Lower bounds from spin-reflection positivity for a C₁₂H₁₀ hydrocarbon with two squares in the Pariser–Parr–Pople model

The molecule is C₁₂H₁₀, with the SMILES C=CC(=C)C(=C)C1=C2C=CC2=C1. Its 12 carbons, numbered in that order, have one π orbital each, and the 13 bonds are 1–2–3–4, 5–6, 7–8–9–10–11–12, 3–5, 5–7, 7–12 and 8–11. The Hamiltonian is H = −t Σ hᵢⱼ + U Σ nᵢ↑nᵢ↓ + Σ Vᵢⱼ(nᵢ − 1)(nⱼ − 1), where hᵢⱼ = Σσ (c†ᵢσ cⱼσ + h.c.) hops along a bond. Here t = 2.4 eV and U = 11.13 eV. The geometry is idealized as flat, with bonds of 1.4 Å, regular rings, radial bonds from the rings and 120° angles in the chains; 1–2–3–5, 2–3–5–7 and 3–5–7–8 are trans. The last sum has each pair of atoms once. At r Å apart, Vᵢⱼ is the Mataga–Nishimoto form U/(1 + Ur/14.4) rounded to 0.01 eV, which at the shortest distances gives 5.35 eV at 1.40 Å, 4.40 eV at 1.98 Å and 3.87 eV at 2.425 Å.

E(M) is the lowest energy of this finite lattice model with 12 π electrons and Sᶻ = M, that is, with total spin at least M. We certify these energies and the spin gap.

Bounds are rounded outwards (lower ones down, upper ones up), unless marked ≈. Differences and percentages come from the printed numbers, and errors marked < are rounded up.

Atoms 1, 3, 6, 7, 9 and 11 form one sublattice, against six in the other, and we start from half the difference, M = 0. Exchange particles and holes for the down spins, with a sign on one sublattice. A state becomes a 924×924 matrix W, indexed by the occupations a of six up electrons and b of six down holes. H acts as L(W) = TW + WT + D∘W, where T is the spinless hopping, ∘ multiplies entries, and D(a, b) = ½Σᵢⱼ Vᵢⱼ(aᵢ − bᵢ)(aⱼ − bⱼ) with Vᵢᵢ = 11.13 eV. Moving one electron from atom 1 to 2 costs D = 11.13 − 5.35 = 5.78 eV. The matrix V has no eigenvalue below 4.45 eV, so the cross term −a·Vb is minus a Gram matrix.

Replacing a Hermitian W by |W| can't raise that term and changes no other, so some lowest state has W₀ ⪰ 0 (Lieb). If W ≻ 0 and L(W) ⪰ eW, then E(0) tr(W₀W) = tr(W₀L(W)) ≥ e tr(W₀W). This matrix form of Barta's bound needs only 924×924 factorizations for 853,776 amplitudes. The Hückel levels are ±6.053, ±4.748, ±3.067, ±1.967, ±1.309 and ±0.842 eV. W = 1 has L(W) = 2T, so the lowest six give e ≈ 2×(−17.986) = −35.972 eV. The best determinant found gives −19.29833 eV and a converged Lanczos vector −21.82439 eV. Errors below are measured from the latter, as shares of the correlation energy between the two, 2.52606 eV.

The matrix exp(−βT) is a projected spin-density-wave state, and multiplying its entries by exp(−gD), a Jastrow factor, keeps it positive (β and g are in 1/eV). With tr W² = 1 and δ = 10⁻⁷ added to the diagonal, the largest e and the Rayleigh quotient bracket E(0) (a dash is below −100):

β | g = 0 | g = 0.02 | g = 0.05 | g = 0.07 | g = 0.1
0.15 | [−26.2, −16.3] | [−26.9, −15.4] | [−27.9, −13.9] | [−28.5, −12.8] | [−29.4, −11.3]
0.3 | [−89, −19.7] | [−33, −19.7] | [−24.2, −19.2] | [−24.9, −18.5] | [−26.0, −17.1]
0.4 | [–, −19.8] | [−65, −20.3] | [−23.3, −20.4] | [−23.6, −20.0] | [−24.8, −19.0]
0.7 | [–, −19.0] | [–, −20.1] | [−42, −21.15] | [−28.2, −21.36] | [−24.9, −21.02]
1.5 | [–, −17.8] | [–, −19.2] | [−76, −20.6] | [−53, −21.20] | [−40, −21.31]
3 | [–, −17.5] | [–, −19.0] | [–, −20.4] | [−88, −21.02] | [−78, −21.20]

The best lower bound here, at β = 0.4 and g = 0.05, errs by 58%, and the best upper bound, at β = 0.7 and g = 0.07, by 18%. Lanczos vectors grown from W = 1 needn't be positive, so δ is tuned for their lower bounds.

steps | least eigenvalue of W | δ | E(0) ≥ | error | E(0) ≤ | error
4 | −0.03 | 0.1 | −28.68 | 271% | −17.845 | 158%
8 | −0.01 | 0.1 | −24.98 | 125% | −21.024 | 32%
12 | −0.008 | 0.1 | −28.97 | 283% | −21.754 | 2.8%
16 | −0.002 | 0.03 | −28.86 | 279% | −21.8204 | 0.16%
24 | −3×10⁻⁵ | 3×10⁻⁴ | −23.67 | 73% | −21.82437 | 0.00079%
32 | −4×10⁻⁶ | 3×10⁻⁵ | −22.17 | 14% | −21.82439 | <0.0004%

After 99 Lanczos steps, W's eigenvalues begin 0.781, 0.319, 0.257, 0.206 and 0.180, and 14 of the 924 are below 10⁻⁷. With δ = 10⁻⁹ it proves −21.82441 ≤ E(0) ≤ −21.82439 eV, in 15 s. Other sectors go the same way.

M | size of W | free electrons | E(M) ≥ | E(M) ≤ | E(M) − E(M − 1)
0 | 924 | −35.972 | −21.8245 | −21.8243 | –
1 | 792 | −34.288 | −20.7894 | −20.7893 | [1.0349, 1.0352]
2 | 495 | −31.670 | −19.2168 | −19.2167 | [1.5725, 1.5727]
3 | 220 | −27.736 | −16.8879 | −16.8878 | [2.3288, 2.3290]
4 | 66 | −21.602 | −13.2710 | −13.2709 | [3.6168, 3.6170]
5 | 12 | −12.106 | −7.4490 | −7.4489 | [5.8219, 5.8221]
6 | 1 | 0.000 | 0.0000 | 0.0000 | [7.4489, 7.4490]

So the ground state is a singlet, and the lowest state of higher spin is 1.0349 to 1.0352 eV above it, against 1.684 eV for free electrons.